A stack of four layers of electrons

Fermions with the Coulomb interaction fill parallel planes, each with density 1/(πr_s²) and a neutralizing background in that plane, with no tunnelling. In Hartree units, we bound the ground-state energy per particle, ε, for d = 0.8, 2 and 5.

Layer | Height z | Charge | r_s | Flavours | Principal masses
1 | 0 | −1 | 3 | 6 | 2, 4
2 | d | −1 | 2 | 2 | 1, 4
3 | 2d | −1 | 2 | 6 | 5
4 | 3d | −1 | 1.5 | 2 | 5, 25

Bounds on ε are rounded outwards (lower ones down, upper ones up). Gaps and the trial's gain come from the printed numbers.

A layer with ν flavours has kinetic energy at least t = 1/(ν m r_s²), and its Fermi sea has the exchange energy −8/(3π√ν r_s), with m the masses' geometric mean and exchange reduced by the ellipse. From above, each layer is independently a sea, a polarized sea or a crystal (a polarized determinant of Gaussians on a triangular lattice). Let x be its share of the particles.

Layer | Share x | t | Exchange | Best state | Kinetic | Potential
1 | 4/38 | 0.00655 | −0.115 | crystal | 0.0598 | −0.3144
2 | 9/38 | 0.0625 | −0.291 | polarized | 0.1250 | −0.4120
3 | 9/38 | 0.00833 | −0.173 | crystal | 0.0866 | −0.4871
4 | 16/38 | 0.0199 | −0.385 | crystal | 0.0923 | −0.6495
So Σxt = 0.0258 and ε ≤ −0.424.

From below (Onsager, Lieb–Narnhofer), smear each charge of layer i, and its background, over a ball of radius Rᵢ, and let zᵢⱼ be the layers' distances. By Newton's theorem that can only lower repulsion. The smeared energy is positive, once the self-energies 3x/(5R) are added. A sheet's potential is −2πn|z|, so unsmearing the backgrounds costs xᵢ⟨|zᵢⱼ + h − h′| − zᵢⱼ⟩/r_s,j² for each ordered pair of layers, h and h′ being heights in their balls. Within a layer that's 18xR/(35r_s²). For hollow shells 3/5 and 18/35 become 1/2 and 2/3.

d = 0.8 | 1 | 2 | 3 | 4
R | 1.74 | 1.43 | 1.28 | 1.34
R/r_s | 0.58 | 0.72 | 0.64 | 0.89
self-energy | 0.0363 | 0.0994 | 0.1110 | 0.1885
own background | 0.0105 | 0.0435 | 0.0390 | 0.1290
The overlap 3–4 (1.28 + 1.34 > 0.8) costs 0.0312, 2–3 (1.43 + 1.28 > 0.8) costs 0.0194, 1–2 (1.74 + 1.43 > 0.8) costs 0.0131, 2–4 (1.43 + 1.34 > 1.6) costs 0.0035 and 1–3 (1.74 + 1.28 > 1.6) costs 0.0016. The remaining overlap 1–4 costs less than 0.0001. So ε ≥ 0.0258 − 0.4352 − 0.2220 − 0.0689, which certifies −0.701.

d = 2 | 1 | 2 | 3 | 4
R | 2.4 | 1.86 | 1.78 | 1.56
R/r_s | 0.80 | 0.93 | 0.89 | 1.0
self-energy | 0.0263 | 0.0764 | 0.0798 | 0.1619
own background | 0.0144 | 0.0566 | 0.0542 | 0.1501
The overlap 1–2 (2.4 + 1.86 > 2) costs 0.0039, 2–3 (1.86 + 1.78 > 2) costs 0.0035 and 3–4 (1.78 + 1.56 > 2) costs 0.0033. The remaining overlap 1–3 costs less than 0.0001. So ε ≥ 0.0258 − 0.3444 − 0.2753 − 0.0108, which certifies −0.605.

d = 5 | 1 | 2 | 3 | 4
R | 3.24 | 2.16 | 2.16 | 1.62
R/r_s | 1.1 | 1.1 | 1.1 | 1.1
self-energy | 0.0195 | 0.0658 | 0.0658 | 0.1559
own background | 0.0195 | 0.0658 | 0.0658 | 0.1559
The overlap 1–2 costs less than 0.0001. So ε ≥ 0.0258 − 0.3070 − 0.3070 − 0.0001, which certifies −0.589.

ε ≥ | d = 0.8 | d = 2 | d = 5
equal shells | −0.738 (R = 1.09) | −0.636 (R = 1.39) | −0.625 (R = 1.54)
unequal shells | −0.734 | −0.630 | −0.613
unequal balls | −0.701 | −0.605 | −0.589
best gap/0.450, the trial's gain over Σxt | 62% | 40% | 37%